A ring of 19 squares around 1/3 of a flux quantum

· · A B · ·
· C D E F ·
· G H I J ·
· K ○ ○ L ·
M N O P Q R
· · S · · ·

A flux f = 1/3 threads the hole ○, and the lettered unit squares are field-free, with Neumann walls. Bound the lowest eigenvalue λ₁ of the continuum magnetic Laplacian.

Bounds, including those on the difference between two levels, are rounded outwards (lower ones down, upper ones up). Gaps and that difference come from the printed bounds.

For an upper bound, let ψ have constant modulus, and let its phase change only across the strips from the hole to the outside: K, L and P of length 1; OS of length 2; ADH and BEI of length 3. They add like resistors, to Σ1/length = 25/6, so λ₁ ≤ (2π/3)²/(19×25/6) ≤ 0.0555.

From below, split ψ into its means on the squares and a remainder, which costs at least π². That gives 1/λ₁ ≤ 1/a + 1/π², where a is the lowest level of the squares' graph Laplacian, with the phase 2π/3 on NO. Less 0.0248, that matrix has these Gaussian pivots:

square | neighbours | diagonal | pivot
A | B D | 1.9752 | 1.975
B | A E | 1.9752 | 1.469
C | D G | 1.9752 | 1.975
D | A C E H | 3.9752 | 2.788
E | B D F I | 3.9752 | 2.646
F | E J | 1.9752 | 1.597
G | C H K | 2.9752 | 2.349
H | D G I | 2.9752 | 1.857
I | E H J | 2.9752 | 1.612
J | F I L | 2.9752 | 1.224
K | G N | 1.9752 | 1.158
L | J Q | 1.9752 | 1.062
M | N | 0.9752 | 0.975
N | K M O | 2.9752 | 1.008
O | N P S | 2.9752 | 1.983
P | O Q | 1.9752 | 1.471
Q | L P R | 2.9752 | 1.323
R | Q | 0.9752 | 0.220
S | O | 0.9752 | 0.0018

All 19 are positive, so a > 0.0248 and λ₁ ≥ 0.0247. On Crouzeix–Raviart triangles of diameter h:

h | edges | Liu's bound | linear Ritz | gap/Ritz | time
1 | 129 | 0.0273 | 0.0350 | 22% | 40 ms
1/2 | 486 | 0.0292 | 0.0324 | 9.9% | 50 ms
1/4 | 1884 | 0.0301 | 0.0314 | 4.1% | 90 ms
1/8 | 7416 | 0.03045 | 0.03095 | 1.6% | 0.4 s

Given Liu's bound on a higher level, Lehmann–Goerisch with quartic elements encloses two.

f | graph bound | given | λ₁ | λ₂ | strips' bound
1/16 | 0.000919 | λ₃ ≥ 0.334 | 0.001135 to 0.001136 | 0.2093 to 0.2094 | 3π²/15200 ≤ 0.00195
1/8 | 0.00365 | λ₃ ≥ 0.347 | 0.004523 to 0.004524 | 0.1953 to 0.1955 | 3π²/3800 ≤ 0.00780
1/4 | 0.0142 | λ₃ ≥ 0.38 | 0.01774 to 0.01775 | 0.1570 to 0.1571 | 3π²/950 ≤ 0.0312
1/3 | 0.0247 | λ₃ ≥ 0.4 | 0.03069 to 0.03071 | 0.1306 to 0.1307 | 8π²/1425 ≤ 0.0555
3/8 | 0.0306 | λ₃ ≥ 0.408 | 0.03796 to 0.03797 | 0.1184 to 0.1185 | 27π²/3800 ≤ 0.0702
7/16 | 0.0390 | λ₃ ≥ 0.416 | 0.04841 to 0.04842 | 0.1031 to 0.1032 | 147π²/15200 ≤ 0.0955
1/2 | 0.0433 | λ₃ ≥ 0.418 | 0.05367 to 0.05368 | 0.09626 to 0.09628 | 6π²/475 ≤ 0.125

At f = 1/2 they avoid crossing by 0.0425 to 0.0427, and the lower quartic state has these probabilities, in percent and uncertified:

  ·   · 9.8 9.8   ·   ·
  · 8.5 9.0 8.9 8.3   ·
  · 6.9 7.9 7.8 6.7   ·
  · 4.0   ○   ○ 3.6   ·
2.4 1.9 0.4 0.2 1.5 2.0
  ·   · 0.4   ·   ·   ·